The Hartree–Fock weight in ozone, from energy moments

Ozone, O₃, lies in the yz plane, with z pointing from O along the bisector of its two equal bonds. It has O–O′ = 1.25 Å and ∠O′OO′ = 118°. Ĥ is the Coulomb Hamiltonian of 16 electrons (8 more are frozen) in 11 orbitals: 2b₂² 4a₁² 5a₁² 3b₂² 1b₁² 4b₂² 6a₁² 1a₂² of Hartree–Fock (RHF) in cc-pVDZ, and the 3 virtual combinations closest to the STO-3G space. Its rounded integrals define a finite-basis problem, not the continuum one. Energies are in mEh, with totals counted from E(RHF) = −224.273 Eh. The Fock levels are 2b₂ −1450 (73% on O′), 4a₁ −1084 (61% on O′), 5a₁ −840 (52% on O′), 3b₂ −802 (73% on O′), 1b₁ −795 (61% on O), 4b₂ −559 (99% on O′), 6a₁ −542 (81% on O′), 1a₂ −483 (100% on O′), 2b₁ 5 (61% on O′), 7a₁ 425 (64% on O′) and 5b₂ 531 (55% on O′). Percentages are uncertified weights of orbitals on sets of like atoms and, below, of vectors in excitations i → a of the RHF determinant (only the largest are listed).

ψ is the lowest of 2351 ¹A₁ states (in C₂v), with energy E₀. Bound w = |⟨Φ|ψ⟩|², for the RHF determinant Φ, from its Lanczos coefficients a_k (diagonal) and b_k, which encode its energy moments, and a sharp floor under the second level. Bounds are rounded outwards. Widths are taken from the printed bounds; other table entries, intermediate steps and diagnostics use unrounded values.

As exceptions, (V/D)², the share of the variance and the share of the slack come from the printed numbers.

The second ¹A₁ level (57% 6a₁² → 2b₁²), rounded down, is β = 15. A verified Cholesky factorization of Ĥ − β plus a rank-one term proves that only ψ lies below it (this step needs the whole matrix, and is not timed below). So w is Φ's whole weight below 15. These are the heaviest excitations in ψ, each with the norm V and mean energy D of its part of ĤΦ, and the first-order weight (V/D)² (all uncertified):
excitation | coupling V | energy D | (V/D)² | weight in ψ
1a₂² → 2b₁² | 181 | 470 | 0.15 | 0.069
3b₂ 1b₁ → 2b₁ 5b₂ | 206 | 1584 | 0.017 | 0.0082
1b₁ → 2b₁ | 0 | – | 0 | 0.0080
6a₁ 1a₂ → 2b₁ 5b₂ | 132 | 1097 | 0.014 | 0.0078
4b₂ 1a₂ → 2b₁ 7a₁ | 116 | 995 | 0.014 | 0.0075

Their V² make up 32% of the variance, b₁² = 578.71². With a₁ = 0, Cantelli's inequality gives w ≥ 15²/(15² + 578.71²) ≈ 0.00067. Next, a₂ = 1969.29, so the Ritz values are 984.645 ∓ √(984.645² + 578.71²) = −157.47 and 2126.76. As E₀ is below the first, averaging (Ĥ − 2126.76)² in Φ gives w ≤ (578.71² + 2126.76²)/2284.23² ≈ 0.932 (Gauss). For the other side, the pivots of the Lanczos matrix minus β start from d₁ = −15, with d₂ = 1969.29 − 15 + 578.71²/15 = 24281.3. Closing the chain with a* = β + b₂²/d₂ = 15 + 1018.99²/24281.3 = 57.8 makes β an eigenvalue, with the levels −511.1, 15 and 2523.2 (Gauss–Radau) and the lowest eigenvector (1, −0.8832, 1.5820). No spectrum with these moments has less weight below β (Chebyshev–Markov–Stieltjes), so w ≥ 1/(1 + 0.8832² + 1.5820²) ≈ 0.233.

Repeating this for 10 steps (22 ms to find a_k and b_k), the lowest levels also enclose E₀ (Lehmann, Ritz). The last column uses the uncertified w = 0.8298:
k | a_k | b_k | d_k | a* | E₀ ≥ | E₀ ≤ | w ≥ | w ≤ | width/(1 − w)
1 | 0 | 579 | −15 | −22312 | −22326.9 | 0 | 0 | 1 | 5.9
2 | 1969 | 1019 | 24281 | 58 | −511.2 | −157.4 | 0.233 | 0.932 | 4.1
3 | 2866 | 1609 | 2809 | 936 | −275.8 | −184.6 | 0.535 | 0.899 | 2.1
4 | 3526 | 2148 | 2590 | 1796 | −233.0 | −194.2 | 0.675 | 0.880 | 1.2
5 | 4817 | 2564 | 3021 | 2191 | −217.8 | −198.9 | 0.747 | 0.866 | 0.70
6 | 4703 | 2329 | 2511 | 2175 | −211.8 | −202.0 | 0.782 | 0.854 | 0.42
7 | 4495 | 2243 | 2320 | 2183 | −209.2 | −203.9 | 0.799 | 0.844 | 0.26
8 | 4773 | 2328 | 2590 | 2108 | −207.8 | −205.0 | 0.811 | 0.838 | 0.16
9 | 4790 | 2153 | 2681 | 1743 | −206.9 | −205.5 | 0.818 | 0.834 | 0.094
10 | 4545 | 2062 | 2801 | 1533 | −206.36 | −205.76 | 0.8242 | 0.8313 | 0.042

At k = 3, 81% of the slack is in the lower bound, whose spectrum puts 0.39 at 15. The true second level has 6.7×10⁻⁵, and the heaviest excited levels have 0.038 at 133 (38% 1a₂² → 2b₁²), 0.012 at 150 (32% 4b₂² → 2b₁²) and 0.0052 at 212 (70% 6a₁ → 7a₁), uncertified. Lowering β to −95 or −162 would leave w ≥ 0.194 or 0.006. Knowing E₀ = −205.91 would give Eckart's w ≥ 15/220.91 ≈ 0.067, and Gordon's w ≤ 1/(1 + (205.91/578.71)²) ≈ 0.888, and then [0.697, 0.860] at k = 2, [0.783, 0.846] at k = 3 and [0.807, 0.839] at k = 4.

Varying O–O′, with new orbitals each time:
O–O′ | b₁ | a₂ | b₂ | β | w ≥ (Cantelli) | w at k = 2 | w later | heaviest excitation
1.10 Å | 540 | 2440 | 1103 | 188 | 0.108 | [0.583, 0.958] | [0.9046, 0.9076] at k = 9 | 4.2% 1a₂² → 2b₁²
1.25 Å | 579 | 1969 | 1019 | 15 | 0.0006 | [0.233, 0.932] | [0.8273, 0.8305] at k = 11 | 6.9% 1a₂² → 2b₁²
1.50 Å | 584 | 1536 | 984 | −200 | none | [0, 0.898] | [0.5435, 0.5470] at k = 16 | 10% 1a₂² → 2b₁²
1.70 Å | 375 | 1326 | 935 | −282 | none | [0, 0.936] | [0.1090, 0.1139] at k = 20 | 14% 1b₁ → 2b₁
2.00 Å | 254 | 1388 | 632 | −298 | none | [0, 0.970] | [0, 0.0054] at k = 20 | 9.1% 5a₁ 3b₂ 1a₂² → 2b₁² 7a₁ 5b₂

So w falls at each step from 1.10 Å to 2.00 Å.